Raising a lower bound with dressed operators: 6 electrons in 5 orbitals of the molecule CN=C=NCF with its C3–N4–C5 angle at 85°

The molecule C₃H₅FN₂ (SMILES CN=C=NCF, with its heavy atoms numbered from the left), with its C3–N4–C5 angle set to 85°. Bond lengths in Å: N2–C3 1.20; C3–N4 1.21. We keep 6 electrons in 5 localized RHF/6-31G orbitals, and freeze the other 40. Filled in the mean field: 1 = σ(N2–C3), 2 = sp(N4), 3 = π(C3–N4). Empty: 4 = π*(N2–C3–N4), 5 = σ*(N2–C3).

Let a_p and b_p remove an up and a down electron from orbital p, and E_pq = a_p†a_q + b_p†b_q. Then H = Σ h_pq E_pq + ½ Σ (pq|rs) (E_pq E_rs − δ_qr E_ps) is defined by these rounded integrals, with h_pq = h_qp and (pq|rs) = (qp|rs) = (rs|pq). Any others are set to zero. That can drop small repulsion integrals, apart from their mean field, which we add to h. With that and the rounding, this H is only a model of the active space. Energies are in millihartree.
h11 = −3187, h22 = −2844, h33 = −2712, h44 = −2247, h55 = −1542, h12 = 15, h13 = −50, h14 = 58, h15 = 91, h23 = −4, h24 = −5, h25 = 18, h34 = −118, h35 = 17, h45 = 26
(11|11) = 817, (11|22) = 252, (11|33) = 336, (11|44) = 496, (11|55) = 759, (22|22) = 727, (22|33) = 524, (22|44) = 410, (22|55) = 263, (33|33) = 544, (33|44) = 466, (33|55) = 349, (44|44) = 516, (44|55) = 507, (55|55) = 765
(13|13) = 9, (14|14) = 30, (15|15) = 153, (23|23) = 57, (24|24) = 35, (25|25) = 2, (34|34) = 123, (35|35) = 10, (45|45) = 39
(11|12) = 10, (11|13) = 21, (11|14) = −2, (11|15) = 60, (11|24) = 8, (11|25) = 9, (11|34) = −109, (11|35) = 3, (11|45) = 27, (22|12) = −4, (22|13) = −6, (22|14) = −15, (22|15) = −30, (22|24) = −7, (22|25) = −12, (22|34) = 145, (22|35) = −7, (22|45) = 5, (33|12) = −4, (33|13) = −2, (33|14) = −17, (33|15) = −50, (33|25) = −9, (33|34) = 74, (33|35) = −7, (33|45) = 7, (44|13) = 7, (44|14) = −12, (44|15) = −36, (44|24) = 5, (44|25) = −3, (44|34) = −28, (44|35) = −4, (44|45) = 17, (55|12) = 9, (55|13) = 14, (55|14) = 3, (55|15) = 56, (55|24) = 5, (55|25) = 6, (55|34) = −110, (55|35) = 8, (55|45) = 13
(12|14) = 2, (12|15) = 6, (12|23) = −2, (12|24) = −2, (13|14) = −13, (13|15) = 2, (13|24) = 3, (13|34) = −8, (13|35) = −8, (13|45) = 16, (14|15) = 18, (14|23) = −2, (14|24) = −6, (14|35) = 13, (14|45) = −18, (15|25) = 6, (15|34) = 19, (15|35) = 3, (15|45) = 2, (23|24) = 41, (23|34) = 2, (24|34) = −3, (24|35) = −4, (24|45) = 6, (25|34) = −5, (34|35) = −3, (34|45) = −4, (35|45) = −17

E₀ is the lowest energy of this finite-basis H for 6 electrons with total spin 0. ⟨H⟩ is linear in the moments γ_pq = ⟨E_pq⟩ and Γ(pq|rs) = ⟨E_pq E_rs⟩ − δ_qr γ_ps, the spin-free one- and two-electron reduced density matrices (RDMs). As H is real, we can take the state to be real, with γ_pq = γ_qp and Γ(pq|rs) = Γ(rs|pq) = Γ(qp|sr). Minimizing ⟨H⟩ over all values of the moments that meet a chosen set of necessary conditions is a semidefinite program, and gives a lower bound (the variational 2-RDM method, or bootstrap).

Our operators are the excitations E_pq, the triplet excitations M_pq = √6 b_p†a_q, the singlet pairs S_pq = b_q a_p + b_p a_q, the triplet pairs T_pq = √6 a_q a_p, the hole pairs S† and T†, and c_p = √2 a_p and c†. The square roots only clear fractions. Averaging a state over all directions of its spin leaves γ and Γ unchanged, so we always do so, for trial states too. Then γ and Γ determine the averages of our operators' products, through ⟨a_p†a_q⟩ = γ_pq/2, ⟨a_p†b_r†b_s a_q⟩ = [2Γ(pq|rs) + Γ(ps|rq)]/6 and ⟨a_p†a_r†a_s a_q⟩ = [Γ(pq|rs) − Γ(ps|rq)]/6, and the same with a and b exchanged.

The N-representability conditions that we impose are:
- Sum rules, two for the number of electrons and one for the total spin: Σ γ_pp = 6, Σ_r Γ(pq|rr) = 5γ_pq and Σ_r Γ(pr|rq) = −γ_pq.
- The square O†O has ⟨O†O⟩ ≥ 0 for every real combination O of the operators in a chosen basis, so that their moment matrix ⟨A†B⟩ is positive semidefinite. It has a block for each type of operator, and the constant 1 counts as type E. Complete blocks give the P (S, T), Q (S†, T†) and G (E, M) conditions.

For a cubic operator O, the three-body terms cancel in the anticommutator {O†, O} = O†O + OO†, which we take as its square. So ⟨{O†, O}⟩ ≥ 0 is one more condition on the same moments (Erdahl). Cubic operators in the basis get blocks of their own, with entries ⟨{A†, B}⟩. The blocks Ec and Ma hold the products E_pq c_r (spin 1/2) and M_pq a_r (spin 3/2), and if complete they give the T2 condition. Sc and Ta hold S_pq c_r (spin 1/2) and T_pq a_r (spin 3/2), and give T1. Not all are independent, as S_pq c_r + S_qr c_p + S_rp c_q = 0.

This H is small enough to diagonalize, so we do that first. To make a trial state, we take the main kets of the exact lowest state, and optimize and round their amplitudes. This trial state, which we don't normalize, gives an upper bound. In its kets, pq creates the singlet pair a_p†b_q† + a_q†b_p†, and pp creates a_p†b_p†.
ψ = 1000|11 22 33⟩ − 116|11 22 44⟩ − 46|22 33 55⟩ − 21|11 22 34⟩ − 19|11 33 44⟩ − 11|22 33 44⟩ + 8|13 22 45⟩ + 7|11 22 45⟩ + 6|22 44 55⟩ − 5|22 33 45⟩ − 4|12 33 44⟩ − 4|13 22 44⟩ + 2|11 22 35⟩ − 2|11 22 55⟩ − 2|11 23 44⟩ − 2|11 23 45⟩ + 2|12 33 55⟩ + |15 22 44⟩ + |22 34 55⟩ + |33 44 55⟩
Its energy is U ≈ −11105.101, and its correlation energy, counted from its first ket, is 23. The orbitals hold 2.00, 2.00, 1.97, 0.03 and 0.00 electrons. By the gap we mean U minus the lower bound, and by a gain or loss a rise or fall of the lower bound. We also use E₀ to judge our progress and decide when to stop.

We start with every linear and quadratic operator in the basis. The bound is then −11105.891.

The solver's cost grows with the size of the moment matrix, so here we add dressed operators: fixed combinations of up to 5 terms, each of which takes only one row. To find candidates, we take the matrix that each cubic block would have if it were complete, as 1 − θ times its value at the minimizer plus θ times its value in ψ. We search it for small submatrices with a negative eigenvalue, and round the lowest eigenvectors of the most promising. There are three ways to use each: imposing only its own square, adding it to the basis as one operator, so that it can mix with the others in its block, and adding each of its terms separately. Each way includes the one before. At each step we try each candidate as one operator, and keep the one that gains most. Afterwards we compare the three ways for the winner and a random sample of the others. Choices are made before rounding, and ties or very near ties are broken arbitrarily. Gains, losses and computed bounds follow from the rounded gaps, so a very small gain or loss shows as zero. Moments, matrix entries, weights and other diagnostics are each rounded from unrounded values, so they can disagree in the last digits, or show as zero when small. Numbers are computed in floating point unless they are called proved. Proved bounds are rounded outwards, and the windows between them come from the printed numbers, as do percentages. By the minimizer we mean the optimal moments, taken near their analytic centre if they aren't unique.

The dual solution is a certificate: it writes ⟨H⟩ as the bound plus nonnegative terms, such as weighted squares. A term's slack is its value in ψ, so the slacks add up to the gap and show where the bound, or ψ, falls short. In a tight certificate, an operator's square can therefore have a large weight only if the operator nearly annihilates ψ. A certificate's split into squares isn't unique, so squares that we quote in different places can come from different splits.

Step 1. The gap is 0.790. We try 16 candidates, and show 6.
The minimizer has Γ(45|54) = −0.0012 (0.0003 in ψ; coefficient 39 in ⟨H⟩, counting every term with this moment) and Γ(11|44) = 0.0554 (0.0567 in ψ). For A = S45c1, B = S44c1 and C = S55c3,
⟨{A†, A}⟩ = 4 − 2γ11 − 2γ44 − 2γ55 + Γ(11|44) + Γ(11|55) + 2Γ(44|55) + 2Γ(45|54) = 0.0007
⟨{A†, B}⟩ = −4γ45 + 2Γ(11|45) + 4Γ(44|45) = −0.008, ⟨{B†, B}⟩ = 8 − 4γ11 − 8γ44 + 4Γ(11|44) + 4Γ(44|44) = 0.12
⟨{A†, C}⟩ = 2Γ(13|45) = −0.016, ⟨{B†, C}⟩ = 0, ⟨{C†, C}⟩ = 8 − 4γ33 − 8γ55 + 4Γ(33|55) + 4Γ(55|55) = 0.12
So O = A + 0.1B + 0.1C has ⟨{O†, O}⟩ = −0.0017, against 0.00049 in ψ.
θ | O | ⟨{O†, O}⟩ | in ψ | gain from its square | as one operator | as separate terms
0 | M43a4 − 0.9 M53a5 − 0.2 M51a4 − 0.1 M43a5 + 0.01 M14a5 | −0.0063 | 0.0011 | 0.248 | 0.248 | 0.263
0.7 | M43a4 − 0.9 M53a5 − 0.2 M51a4 − 0.1 M43a5 | −0.0051 | 0.0012 | 0.187 | 0.187 | 0.200
0 | S45c1 − 0.6 S14c5 + 0.1 S44c1 + 0.1 S55c3 − 0.01 S11c3 | −0.0041 | 0.00047 | 0.270 | 0.270 | 0.285
0 | S45c1 + 0.1 S44c1 + 0.1 S55c3 | −0.0017 | 0.00049 | 0.159 | 0.159 | 0.212
0.7 | S55c1 − 0.4 S45c1 − 0.3 S44c1 − 0.03 S33c1 − 0.006 S22c1 | −0.0028 | 0.00033 | 0.088 | 0.088 | 0.100
0 | S13c5 − 0.8 S33c4 + 0.2 S11c4 + 0.1 S22c4 + 0.1 S33c5 | −0.0045 | 0.0012 | 0.320 | 0.320 | 0.412
We keep S13c5 − 0.8 S33c4 + 0.2 S11c4 + 0.1 S22c4 + 0.1 S33c5. Since S33c5 takes an electron from the nearly empty σ*(N2–C3), and its adjoint puts an electron into the nearly full π(C3–N4), both nearly annihilate ψ, and its square averages to only 0.12 there.

Step 2. The gap is 0.470. We try 13 candidates, and show 6.
Slack in each block or other part of the certificate, leaving out any that rounds to zero: E 0.167, M 0.083, S 0.012, S† 0.040, T† 0.044, Sc 0.124.
Terms with most slack, taking at most one from each block: the square of S13c5 − 0.8 S33c4 + 0.2 S11c4 + 0.1 S22c4 + … with weight 104 has 0.12; the square of E11 + E55 + 0.82 E15 − 2.02 + … with weight 148 has 0.08.
The minimizer has Γ(45|54) = −0.0015 (0.0003 in ψ; coefficient 39 in ⟨H⟩) and Γ(44|55) = 0.0035 (0.0006 in ψ). For A = E41c5, B = E45c1, C = E31c1 and D = E14c5,
⟨{A†, A}⟩ = 2γ44 + Γ(11|55) + 2Γ(14|41) − Γ(44|55) = 0.0004
⟨{A†, B}⟩ = −γ44 − Γ(14|41) + Γ(15|51) − Γ(45|54) = −0.00045, ⟨{B†, B}⟩ = 2γ44 − Γ(11|44) + Γ(11|55) + 2Γ(45|54) = 0.0012
⟨{A†, C}⟩ = −Γ(13|45) − Γ(15|43) = 0.0037, ⟨{B†, C}⟩ = Γ(13|45) = −0.0066, ⟨{C†, C}⟩ = γ33 + Γ(11|11) − Γ(11|33) = 0.030
⟨{A†, D}⟩ = 2Γ(14|14) = −0.044, ⟨{B†, D}⟩ = −Γ(14|14) = 0.022, ⟨{C†, D}⟩ = 0, ⟨{D†, D}⟩ = 2γ11 − Γ(11|55) + 2Γ(14|41) + Γ(44|55) = 3.94
So O = A − 0.9B − 0.3C + 0.02D has ⟨{O†, O}⟩ = −0.0019, against 0.0027 in ψ.
θ | O | ⟨{O†, O}⟩ | in ψ | gain from its square | as one operator | as separate terms
0 | E41c5 − 0.9 E45c1 − 0.3 E31c1 + 0.02 E14c5 | −0.0019 | 0.0027 | 0.027 | 0.027 | 0.037
0.7 | E41c5 − 0.1 E31c1 − 0.03 E44c1 + 0.01 E14c5 − 0.005 E24c5 | −0.00087 | 0.00026 | 0.061 | 0.061 | 0.064
0 | S45c1 + 0.1 S44c1 + 0.1 S55c3 | −0.0014 | 0.00049 | 0.057 | 0.057 | 0.071
0.7 | S45c1 + 0.07 S44c1 + 0.07 S55c3 − 0.005 S11c3 | −0.0016 | 0.00016 | 0.092 | 0.094 | 0.115
0 | S13c5 − 0.6 S14c5 + 0.1 S11c4 | −0.0015 | 0.00050 | 0.081 | 0.133 | 0.145
0 | S45c1 − 0.7 S14c5 + 0.2 S55c3 + 0.1 S44c1 | −0.0029 | 0.0016 | 0.058 | 0.079 | 0.134
We keep S13c5 − 0.6 S14c5 + 0.1 S11c4. Since S11c4 takes an electron from the nearly empty π*(N2–C3–N4), and its adjoint puts an electron into the nearly full σ(N2–C3), both nearly annihilate ψ, and its square averages to only 0.13 there.

Step 3. The gap is 0.337. We try 11 candidates, and show 5.
Terms with most slack: the square of S13c5 − 0.45 S33c4 − 0.27 S14c5 + 0.16 S11c4 + … with weight 196 has 0.12; the square of E15 + 0.63 E11 + 0.63 E55 − 1.19 + … with weight 269 has 0.05.
The minimizer has γ44 = 0.0296 (0.0289 in ψ) and Γ(45|54) = −0.0013 (0.0003 in ψ; coefficient 39 in ⟨H⟩). For A = S55c1, B = S45c1, C = S44c1 and D = S33c1,
⟨{A†, A}⟩ = 8 − 4γ11 − 8γ55 + 4Γ(11|55) + 4Γ(55|55) = 0.0005
⟨{A†, B}⟩ = −4γ45 + 2Γ(11|45) + 4Γ(45|55) = 0.0010, ⟨{B†, B}⟩ = 4 − 2γ11 − 2γ44 − 2γ55 + Γ(11|44) + Γ(11|55) + 2Γ(44|55) + 2Γ(45|54) = 0.0011
⟨{A†, C}⟩ = 4Γ(45|45) = 0.0036, ⟨{B†, C}⟩ = −4γ45 + 2Γ(11|45) + 4Γ(44|45) = −0.0098, ⟨{C†, C}⟩ = 8 − 4γ11 − 8γ44 + 4Γ(11|44) + 4Γ(44|44) = 0.117
⟨{A†, D}⟩ = 4Γ(35|35) = −0.004, ⟨{B†, D}⟩ = 4Γ(34|35) = 0.058, ⟨{C†, D}⟩ = 4Γ(34|34) = −0.917, ⟨{D†, D}⟩ = 8 − 4γ11 − 8γ33 + 4Γ(11|33) + 4Γ(33|33) = 7.87
So O = A − 0.9B − 0.5C − 0.05D has ⟨{O†, O}⟩ = −0.0041, against 0.0019 in ψ.
θ | O | ⟨{O†, O}⟩ | in ψ | gain from its square | as one operator | as separate terms
0 | M43a4 − 0.7 M53a5 − 0.2 M51a4 − 0.1 M43a5 | −0.0018 | 0.0011 | 0.023 | 0.023 | 0.033
0.7 | M43a4 − 0.07 M43a5 − 0.07 M51a4 + 0.005 M14a5 | −0.00088 | 0.00011 | 0.035 | 0.035 | 0.036
0 | M31a5 + 0.1 M13a5 + 0.1 M31a4 | −0.00060 | 0.00033 | 0.029 | 0.029 | 0.048
0 | S55c1 − 0.9 S45c1 − 0.5 S44c1 − 0.05 S33c1 | −0.0041 | 0.0019 | 0.012 | 0.017 | 0.029
0.7 | S45c1 − 0.8 S14c5 + 0.1 S44c1 + 0.1 S55c3 − 0.01 S11c3 | −0.0030 | 0.00042 | 0.058 | 0.059 | 0.080
We keep S45c1 − 0.8 S14c5 + 0.1 S44c1 + 0.1 S55c3 − 0.01 S11c3. To see why S45c1 and S11c3 go together, note that S45c1|13 22 45⟩ = S11c3|11 22 33⟩. These kets have amplitudes 8 and 1000 in ψ, so they cancel in S45c1 − 0.008 S11c3. Its square averages to 0.0011 in ψ, against 0.0017 for S45c1 alone.

Step 4. The gap is 0.278. We try 12 candidates, and show 5.
Slack by part: E 0.070, M 0.028, S 0.010, S† 0.020, T† 0.029, Sc 0.121.
The minimizer has Γ(44|55) = 0.0035 (0.0006 in ψ) and Γ(44|45) = −0.00195 (−0.00160 in ψ; coefficient 34 in ⟨H⟩). For A = M43a4, B = M53a4, C = M43a5 and D = M34a5,
⟨{A†, A}⟩ = 3γ44 − Γ(33|44) − 2Γ(34|43) − 3Γ(44|44) = 0.00138
⟨{A†, B}⟩ = 3γ45 − 2Γ(33|45) − Γ(34|53) − 3Γ(44|45) = 0.00060, ⟨{B†, B}⟩ = 3γ55 + Γ(33|44) − 2Γ(33|55) − Γ(34|43) − Γ(35|53) − 2Γ(44|55) − Γ(45|54) = 0.00233
⟨{A†, C}⟩ = Γ(33|45) − Γ(34|53) − 3Γ(44|45) = 0.00678, ⟨{B†, C}⟩ = −3Γ(45|45) = −0.00363, ⟨{C†, C}⟩ = 3γ44 − 2Γ(33|44) + Γ(33|55) − Γ(34|43) − Γ(35|53) − 2Γ(44|55) − Γ(45|54) = 0.0855
⟨{A†, D}⟩ = 3Γ(34|35) = 0.0461, ⟨{B†, D}⟩ = 3Γ(35|35) = −0.0087, ⟨{C†, D}⟩ = −3Γ(34|34) = 0.6887, ⟨{D†, D}⟩ = 3γ33 − 2Γ(33|44) − 2Γ(33|55) − Γ(34|43) − Γ(35|53) + Γ(44|55) − Γ(45|54) = 5.90
So O = A − 0.8B − 0.64C + 0.07D has ⟨{O†, O}⟩ = −0.00083, against 0.0035 in ψ.
θ | O | ⟨{O†, O}⟩ | in ψ | gain from its square | as one operator | as separate terms
0 | M43a4 − 0.8 M53a4 − 0.64 M43a5 + 0.07 M34a5 | −0.00083 | 0.0035 | 0.001 | 0.001 | 0.001
0.7 | M31a5 − 0.5 M33a4 + 0.12 M13a5 + 0.1 M31a4 − 0.05 M23a5 | −0.00084 | 0.00014 | 0.069 | 0.069 | 0.078
0 | M41a5 − 0.01 M14a5 | −0.00024 | 0.00026 | 0.009 | 0.009 | 0.009
0 | S55c1 − 0.5 S44c1 − 0.5 S45c1 − 0.06 S33c1 − 0.01 S22c1 | −0.0025 | 0.0016 | 0.009 | 0.015 | 0.033
0 | S55c1 − 0.33 S44c1 − 0.04 S33c1 | −0.0011 | 0.00095 | 0.007 | 0.013 | 0.020
We keep M31a5 − 0.5 M33a4 + 0.12 M13a5 + 0.1 M31a4 − 0.05 M23a5.

Step 5. The gap is 0.209. We try 10 candidates, and show 5.
Terms with most slack: the square of S13c5 − 0.35 S14c5 − 0.25 S33c4 + 0.13 S11c4 + … with weight 138 has 0.06; the square of M31a5 − 0.5 M33a4 + 0.12 M13a5 + 0.1 M31a4 + … with weight 158 has 0.021; the square of E15 − 0.22 E34 + 0.21 E55 − 0.36 + … with weight 462 has 0.021.
The minimizer has Γ(44|55) = 0.0023 (0.0006 in ψ). For A = M41a5 and B = M14a5,
⟨{A†, A}⟩ = 3γ44 − 2Γ(11|44) + Γ(11|55) − Γ(14|41) − Γ(15|51) − 2Γ(44|55) − Γ(45|54) = 0.00032
⟨{A†, B}⟩ = −3Γ(14|14) = 0.056, ⟨{B†, B}⟩ = 3γ11 − 2Γ(11|44) − 2Γ(11|55) − Γ(14|41) − Γ(15|51) + Γ(44|55) − Γ(45|54) = 5.90
So O = A − 0.01B has ⟨{O†, O}⟩ = −0.00021, against 0.00026 in ψ.
θ | O | ⟨{O†, O}⟩ | in ψ | gain from its square | as one operator | as separate terms
0 | M41a5 − 0.01 M14a5 | −0.00021 | 0.00026 | 0.008 | 0.008 | 0.014
0 | M41a5 + 0.3 M51a5 + 0.3 M54a5 + 0.1 M42a5 − 0.01 M14a5 | −0.00071 | 0.00025 | 0.017 | 0.017 | 0.028
0 | M41a5 + 0.6 M54a5 − 0.01 M14a5 | −0.00050 | 0.00020 | 0.009 | 0.009 | 0.019
0 | S35c1 − 0.2 S45c1 − 0.05 S11c4 | −0.00020 | 0.00016 | 0.007 | 0.008 | 0.012
0 | S35c1 − 0.8 S15c3 + 0.2 S34c1 | −0.00035 | 0.00020 | 0.005 | 0.015 | 0.017
We keep M41a5 + 0.3 M51a5 + 0.3 M54a5 + 0.1 M42a5 − 0.01 M14a5. Note that (M41a5)†|22 33 44⟩ = −(M14a5)†|11 22 33⟩. These kets have amplitudes −11 and 1000 in ψ, so they cancel in the adjoint of M41a5 − 0.011 M14a5. Its square averages to 0.00026 in ψ, against 0.0010 for M41a5 alone.

Step 6. The gap is 0.192. We try 11 candidates, and show 6.
Slack by part: E 0.026, M 0.027, S 0.007, S† 0.012, T† 0.024, Ma 0.030, Sc 0.066.
The minimizer has Γ(13|45) = −0.0062 (−0.0050 in ψ; coefficient 32 in ⟨H⟩). For A = M11a5, B = M31a5, C = M31a4 and D = M41a3,
⟨{A†, A}⟩ = 3γ11 − 3Γ(11|11) − Γ(11|55) − 2Γ(15|51) = 0.00122
⟨{A†, B}⟩ = 3γ13 − 3Γ(11|13) − 2Γ(13|55) − Γ(15|53) = −0.00032, ⟨{B†, B}⟩ = 3γ33 − 2Γ(11|33) + Γ(11|55) − Γ(13|31) − Γ(15|51) − 2Γ(33|55) − Γ(35|53) = 0.0011
⟨{A†, C}⟩ = −2Γ(13|45) − Γ(15|43) = 0.00946, ⟨{B†, C}⟩ = Γ(11|45) − Γ(14|51) − 2Γ(33|45) − Γ(34|53) = −0.00665, ⟨{C†, C}⟩ = 3γ33 − 2Γ(11|33) + Γ(11|44) − Γ(13|31) − Γ(14|41) − 2Γ(33|44) − Γ(34|43) = 0.0887
⟨{A†, D}⟩ = −2Γ(14|35) − Γ(15|34) = 0.0601, ⟨{B†, D}⟩ = −3Γ(34|35) = −0.045, ⟨{C†, D}⟩ = −3Γ(34|34) = 0.687, ⟨{D†, D}⟩ = 3γ44 + Γ(11|33) − 2Γ(11|44) − Γ(13|31) − Γ(14|41) − 2Γ(33|44) − Γ(34|43) = 5.90
So O = A − 0.6B − 0.4C + 0.03D has ⟨{O†, O}⟩ = −0.00052, against 0.00063 in ψ.
θ | O | ⟨{O†, O}⟩ | in ψ | gain from its square | as one operator | as separate terms
0 | M11a5 − 0.6 M31a5 − 0.4 M31a4 + 0.03 M41a3 | −0.00052 | 0.00063 | 0.002 | 0.003 | 0.011
0.7 | M54a5 + 0.7 M44a5 + 0.1 M33a4 + 0.013 M34a5 | −0.00032 | 0.000019 | 0.002 | 0.006 | 0.009
0 | S35c1 − 0.8 S15c3 + 0.2 S34c1 | −0.00038 | 0.00020 | 0.004 | 0.012 | 0.013
0 | S13c5 + 0.8 S11c5 − 0.8 S35c1 + 0.2 S11c4 − 0.01 S55c4 | −0.0015 | 0.00087 | 0.011 | 0.017 | 0.037
0 | S35c1 − 0.4 S11c5 − 0.1 S11c4 | −0.00023 | 0.00035 | 0.002 | 0.008 | 0.014
0 | S35c1 + 0.4 S13c5 − 0.2 S45c1 | −0.00010 | 0.000071 | 0.002 | 0.009 | 0.012
We keep S13c5 + 0.8 S11c5 − 0.8 S35c1 + 0.2 S11c4 − 0.01 S55c4.

Step 7. The gap is 0.175. We try 11 candidates, and show 5.
The minimizer has Γ(35|35) = 0.000 (−0.004 in ψ; coefficient 10 in ⟨H⟩) and Γ(11|44) = 0.0556 (0.0567 in ψ). For A = S55c1, B = S44c1, C = S33c1 and D = S22c1,
⟨{A†, A}⟩ = 8 − 4γ11 − 8γ55 + 4Γ(11|55) + 4Γ(55|55) = 0.00080
⟨{A†, B}⟩ = 4Γ(45|45) = 0.00316, ⟨{B†, B}⟩ = 8 − 4γ11 − 8γ44 + 4Γ(11|44) + 4Γ(44|44) = 0.1194
⟨{A†, C}⟩ = 4Γ(35|35) = 0.0014, ⟨{B†, C}⟩ = 4Γ(34|34) = −0.9171, ⟨{C†, C}⟩ = 8 − 4γ11 − 8γ33 + 4Γ(11|33) + 4Γ(33|33) = 7.87
⟨{A†, D}⟩ = 4Γ(25|25) = −0.008, ⟨{B†, D}⟩ = 4Γ(24|24) = −0.157, ⟨{C†, D}⟩ = 4Γ(23|23) = 0.02, ⟨{D†, D}⟩ = 8 − 4γ11 − 8γ22 + 4Γ(11|22) + 4Γ(22|22) = 7.98
So O = A − 0.32B − 0.04C − 0.005D has ⟨{O†, O}⟩ = −0.00021, against 0.00071 in ψ.
θ | O | ⟨{O†, O}⟩ | in ψ | gain from its square | as one operator | as separate terms
0 | E15c2 + 0.6 E21c5 + 0.5 E25c1 + 0.045 E51c2 + 0.01 E43c2 | −0.00036 | 0.0010 | 0.001 | 0.001 | 0.001
0 | M12a5 − 0.8 M23a4 − 0.2 M32a4 + 0.04 M51a2 | −0.00092 | 0.0016 | 0.002 | 0.005 | 0.011
0.7 | M44a5 + M54a5 + 0.02 M34a5 | −0.00036 | 0.000016 | 0.002 | 0.005 | 0.008
0 | S55c1 − 0.32 S44c1 − 0.04 S33c1 − 0.005 S22c1 | −0.00021 | 0.00071 | 0.001 | 0.002 | 0.007
0 | S11c5 − 0.8 S13c5 + 0.6 S14c5 + 0.4 S34c5 | −0.00082 | 0.00054 | 0.007 | 0.018 | 0.026
We keep S11c5 − 0.8 S13c5 + 0.6 S14c5 + 0.4 S34c5.

Step 8. The gap is 0.157. We try 11 candidates, and show 6.
The minimizer has Γ(22|55) = 0.0083 (0.0093 in ψ). For A = S55c2, B = S45c1 and C = S11c2,
⟨{A†, A}⟩ = 8 − 4γ22 − 8γ55 + 4Γ(22|55) + 4Γ(55|55) = 0.01632
⟨{A†, B}⟩ = 2Γ(12|45) = 0.0008, ⟨{B†, B}⟩ = 4 − 2γ11 − 2γ44 − 2γ55 + Γ(11|44) + Γ(11|55) + 2Γ(44|55) + 2Γ(45|54) = 0.002
⟨{A†, C}⟩ = 4Γ(15|15) = −0.3641, ⟨{B†, C}⟩ = −2Γ(14|25) − 2Γ(15|24) = −0.006, ⟨{C†, C}⟩ = 8 − 8γ11 − 4γ22 + 4Γ(11|11) + 4Γ(11|22) = 7.98
So O = A − 0.2B + 0.045C has ⟨{O†, O}⟩ = −0.00042, against 0.0030 in ψ.
θ | O | ⟨{O†, O}⟩ | in ψ | gain from its square | as one operator | as separate terms
0 | M12a5 + 0.6 M21a5 + 0.05 M51a2 − 0.01 M42a3 | −0.00094 | 0.0014 | 0.001 | 0.002 | 0.006
0.7 | M44a5 + 0.8 M54a5 − 0.2 M43a4 + 0.04 M43a5 + 0.016 M34a5 | −0.00048 | 0.000019 | 0.002 | 0.003 | 0.013
0.7 | M44a5 + 0.8 M54a5 + 0.02 M34a5 | −0.00036 | 0.000010 | 0.002 | 0.002 | 0.009
0 | M11a5 + 0.8 M31a3 + 0.4 M33a4 − 0.24 M31a4 | −0.00044 | 0.00032 | 0.004 | 0.007 | 0.014
0 | S55c1 − 0.37 S44c1 − 0.04 S33c1 + 0.03 S55c3 − 0.006 S22c1 | −0.00066 | 0.00060 | 0.003 | 0.004 | 0.011
0 | S55c2 − 0.2 S45c1 + 0.045 S11c2 | −0.00042 | 0.0030 | 0.000 | 0.003 | 0.004
We keep M11a5 + 0.8 M31a3 + 0.4 M33a4 − 0.24 M31a4.

Step 9. The gap is 0.150. We try 10 candidates, and show 4.
Terms with most slack: the square of S13c5 − 0.45 S14c5 − 0.41 S35c1 − 0.14 S34c5 + … with weight 94 has 0.029; the square of M31a5 − 0.53 M33a4 + 0.12 M13a5 + 0.12 M31a4 + … with weight 182 has 0.026.
For A = M21a3 and B = M31a2,
⟨{A†, A}⟩ = 3γ22 − 2Γ(11|22) + Γ(11|33) − Γ(12|21) − Γ(13|31) − 2Γ(22|33) − Γ(23|32) = 0.00194
⟨{A†, B}⟩ = −3Γ(23|23) = −0.0137, ⟨{B†, B}⟩ = 3γ33 + Γ(11|22) − 2Γ(11|33) − Γ(12|21) − Γ(13|31) − 2Γ(22|33) − Γ(23|32) = 0.084
So O = A + 0.16B has ⟨{O†, O}⟩ = −0.00029, against 0.00030 in ψ.
θ | O | ⟨{O†, O}⟩ | in ψ | gain from its square | as one operator | as separate terms
0 | E12c5 − 0.6 E21c5 − 0.07 E32c4 − 0.04 E51c2 − 0.04 E52c1 | −0.00054 | 0.0012 | 0.001 | 0.001 | 0.002
0 | M12a5 − 0.5 M23a4 + 0.4 M21a5 + 0.05 M51a2 − 0.02 M42a3 | −0.0012 | 0.0013 | 0.002 | 0.005 | 0.015
0 | M21a3 + 0.16 M31a2 | −0.00029 | 0.00030 | 0.001 | 0.002 | 0.004
0 | M32a5 + 0.9 M22a5 + 0.2 M23a5 − 0.1 M12a5 + 0.1 M32a4 | −0.00049 | 0.00093 | 0.001 | 0.001 | 0.011
We keep M12a5 − 0.5 M23a4 + 0.4 M21a5 + 0.05 M51a2 − 0.02 M42a3. Note that M23a4|11 33 44⟩ = M42a3|11 22 33⟩. These kets have amplitudes −19 and 1000 in ψ, so they cancel in M23a4 + 0.019 M42a3. Its square averages to 0.00081 in ψ, against 0.0029 for M23a4 alone.

Step 10. The gap is 0.145. We try 8 candidates, and show 6.
The minimizer has Γ(25|52) = −0.0043 (−0.0047 in ψ; coefficient 2 in ⟨H⟩) and γ23 = 0.00075 (0.00044 in ψ; coefficient −8 in ⟨H⟩). For A = M22a5, B = M32a5 and C = M12a5,
⟨{A†, A}⟩ = 3γ22 − 3Γ(22|22) − Γ(22|55) − 2Γ(25|52) = 0.00012
⟨{A†, B}⟩ = 3γ23 − 3Γ(22|23) − 2Γ(23|55) − Γ(25|53) = 0.00081, ⟨{B†, B}⟩ = 3γ33 − 2Γ(22|33) + Γ(22|55) − Γ(23|32) − Γ(25|52) − 2Γ(33|55) − Γ(35|53) = 0.0032
⟨{A†, C}⟩ = 3γ12 − 3Γ(12|22) − 2Γ(12|55) − Γ(15|52) = 0.00089, ⟨{B†, C}⟩ = 3γ13 − Γ(12|23) − 2Γ(13|22) − 2Γ(13|55) − Γ(15|53) = −0.0001, ⟨{C†, C}⟩ = 3γ11 − 2Γ(11|22) − 2Γ(11|55) − Γ(12|21) − Γ(15|51) + Γ(22|55) − Γ(25|52) = 0.014
So O = A − 0.2B − 0.1C has ⟨{O†, O}⟩ = −0.00012, against 0.00016 in ψ.
θ | O | ⟨{O†, O}⟩ | in ψ | gain from its square | as one operator | as separate terms
0 | M11a5 − 0.4 M11a4 − 0.2 M31a4 + 0.1 M12a5 + 0.015 M41a3 | −0.00016 | 0.00014 | 0.003 | 0.011 | 0.020
0 | M22a3 − 0.8 M11a3 − 0.3 M21a3 − 0.1 M12a3 | −0.00018 | 0.000073 | 0.002 | 0.004 | 0.008
0 | M22a5 + 0.3 M21a5 − 0.3 M32a5 | −0.00024 | 0.00014 | 0.002 | 0.004 | 0.008
0 | M22a5 − 0.2 M32a5 − 0.1 M12a5 | −0.00012 | 0.00016 | 0.001 | 0.005 | 0.008
0 | M22a5 − 0.2 M32a5 − 0.1 M23a4 | −0.00011 | 0.00015 | 0.001 | 0.002 | 0.007
0 | S55c1 − 0.3 S45c1 − 0.26 S44c1 + 0.1 S55c2 − 0.03 S33c1 | −0.00030 | 0.00047 | 0.001 | 0.001 | 0.007
We keep M11a5 − 0.4 M11a4 − 0.2 M31a4 + 0.1 M12a5 + 0.015 M41a3.

Step 11. The gap is 0.134. We try 7 candidates, and show 5.
θ | O | ⟨{O†, O}⟩ | in ψ | gain from its square | as one operator | as separate terms
0 | M22a5 − 0.2 M32a5 − 0.1 M12a5 | −0.00011 | 0.00016 | 0.001 | 0.003 | 0.007
0 | M11a4 + M31a5 + 0.9 M11a3 + 0.2 M13a5 + 0.1 M31a4 | −0.00048 | 0.00067 | 0.001 | 0.005 | 0.013
0 | M11a4 + M11a5 + M31a5 + 0.2 M13a5 | −0.00031 | 0.00070 | 0.001 | 0.007 | 0.010
0 | S35c1 − 0.7 S55c1 + 0.4 S13c5 + 0.14 S44c1 + 0.013 S33c1 | −0.00020 | 0.00025 | 0.000 | 0.001 | 0.010
0 | S15c3 − 0.8 S45c1 + 0.5 S13c5 − 0.08 S55c3 − 0.07 S44c1 | −0.00015 | 0.00021 | 0.001 | 0.004 | 0.010
We keep M11a4 + M11a5 + M31a5 + 0.2 M13a5.

Step 12. The gap is 0.127. We try 6 candidates, and show 5.
Slack by part: E 0.025, M 0.012, S 0.003, S† 0.010, T† 0.020, Ma 0.032, Sc 0.025.
θ | O | ⟨{O†, O}⟩ | in ψ | gain from its square | as one operator | as separate terms
0 | M22a5 − 0.2 M32a5 − 0.1 M12a5 | −0.000067 | 0.00016 | 0.001 | 0.006 | 0.007
0 | M22a5 − 0.2 M32a5 − 0.1 M12a5 − 0.1 M23a4 − 0.003 M41a2 | −0.00014 | 0.00010 | 0.002 | 0.006 | 0.019
0 | M22a5 − 0.2 M32a5 − 0.1 M12a5 − 0.1 M23a4 | −0.00010 | 0.00012 | 0.001 | 0.007 | 0.009
0 | M43a4 − 0.8 M11a3 + 0.6 M41a5 − 0.5 M51a5 − 0.1 M51a4 | −0.00019 | 0.00019 | 0.001 | 0.007 | 0.019
0 | S45c1 + 0.07 S44c1 + 0.07 S55c3 − 0.006 S23c1 − 0.005 S11c3 | −0.00024 | 0.000088 | 0.004 | 0.005 | 0.016
We keep M43a4 − 0.8 M11a3 + 0.6 M41a5 − 0.5 M51a5 − 0.1 M51a4.

Step 13. The gap is 0.120. We try 7 candidates, and show 4.
θ | O | ⟨{O†, O}⟩ | in ψ | gain from its square | as one operator | as separate terms
0 | M41a5 + 0.5 M44a5 + 0.015 M34a5 − 0.01 M14a5 + 0.004 M24a5 | −0.00024 | 0.000078 | 0.003 | 0.010 | 0.023
0 | M54a5 − 0.8 M41a5 − 0.6 M43a4 + 0.2 M52a5 + 0.1 M31a3 | −0.00016 | 0.00024 | 0.001 | 0.003 | 0.011
0 | M54a5 − 0.7 M41a5 − 0.5 M43a4 + 0.1 M31a3 | −0.000093 | 0.00018 | 0.001 | 0.003 | 0.010
0 | S35c1 + 0.6 S11c5 + 0.4 S34c5 − 0.3 S12c5 − 0.3 S45c1 | −0.00010 | 0.00017 | 0.001 | 0.002 | 0.007
We keep M41a5 + 0.5 M44a5 + 0.015 M34a5 − 0.01 M14a5 + 0.004 M24a5. Note that (M44a5)†|11 22 34⟩ = (M34a5)†|11 22 33⟩. These kets have amplitudes −21 and 1000 in ψ, so they cancel in the adjoint of M44a5 + 0.021 M34a5. Its square averages to 0.000005 in ψ, against 0.0026 for M44a5 alone.

Step 14. The gap is 0.110. We try 5 candidates, and show 4.
Terms with most slack: the square of S13c5 − 0.67 S14c5 − 0.64 S35c1 + 0.36 S45c1 + … with weight 52 has 0.020; the square of M31a5 − 0.46 M33a4 − 0.18 M43a4 + 0.15 M11a3 + … with weight 147 has 0.019; the square of E15 + 0.07 E14 − 0.07 E34 − 0.09 + … with weight 743 has 0.016.
θ | O | ⟨{O†, O}⟩ | in ψ | gain from its square | as one operator | as separate terms
0 | M54a5 − 0.4 M41a5 − 0.4 M43a4 + 0.2 M33a4 − 0.1 M33a5 | −0.000072 | 0.00010 | 0.001 | 0.003 | 0.010
0 | S35c1 + 0.6 S11c5 + 0.4 S34c5 − 0.3 S45c1 − 0.3 S55c1 | −0.00016 | 0.00011 | 0.001 | 0.003 | 0.006
0 | S11c5 + 0.9 S34c5 − 0.8 S13c5 − 0.5 S12c5 + 0.4 S45c3 | −0.00021 | 0.00012 | 0.001 | 0.002 | 0.006
0 | S35c1 + 0.6 S11c5 − 0.4 S35c4 − 0.3 S45c3 − 0.2 S45c1 | −0.000074 | 0.00011 | 0.001 | 0.001 | 0.005
We keep M54a5 − 0.4 M41a5 − 0.4 M43a4 + 0.2 M33a4 − 0.1 M33a5.

With 14 dressed operators, the bound is −11105.208 and the gap is 0.107. We stop here to keep the program small. The operators' squares alone would leave a gap of 0.173, and their separate terms (40 operators) would leave 0.053.
For comparison, a greedy search with up to 14 plain operators picks these, with the gap after each: M11a5 and M31a4 → 0.565; M13a5, M31a5 and M33a4 → 0.297; M23a5 → 0.230; M41a3 → 0.191; M14a5 → 0.177; M12a5 → 0.162; M41a5 → 0.153; M51a3 → 0.140; M41a2 → 0.131; M22a4 → 0.118; M33a5 → 0.102.

Completing every cubic block would leave a gap of 0.020.

The sum-of-squares certificate for the conditions that we chose, rounded to rational numbers and verified in exact arithmetic, proves E₀ ≥ −11105.209. These are some of its main squares:
weight | operator | slack
786 | E15 + 0.11 E14 + 0.07 E35 − 0.07 + … | 0.015
186 | S11† + 0.2 S12† + 0.15 S33† + 0.09 S24† + … | 0.002
171 | E34 − 0.12 E23 + 0.12 E43 + 0.22 + … | 0.005
103 | S33† + 0.16 S15† + 0.15 S24† + 0.11 S34† + … | 0.001
100 | M15 + 0.29 M34 + 0.08 M14 + 0.07 M25 + … | 0.002
35 | M34 + 0.76 M55 + 0.74 M44 − 0.25 M25 + … | 0.003
Note that E34|11 22 44⟩ = E43|11 22 33⟩. These kets have amplitudes −116 and 1000 in ψ, so they cancel in E34 + 0.12 E43. Its square averages to 0.0021 in ψ, against 0.029 for E34 alone.

With the trial state, we have proved −11105.209 ≤ E₀ ≤ −11105.101, a window of 0.108, or 0.47% of ψ's correlation energy. Our earlier diagonalization gave E₀ ≈ −11105.121, so the lower bound is off by 0.088 and the upper by 0.020.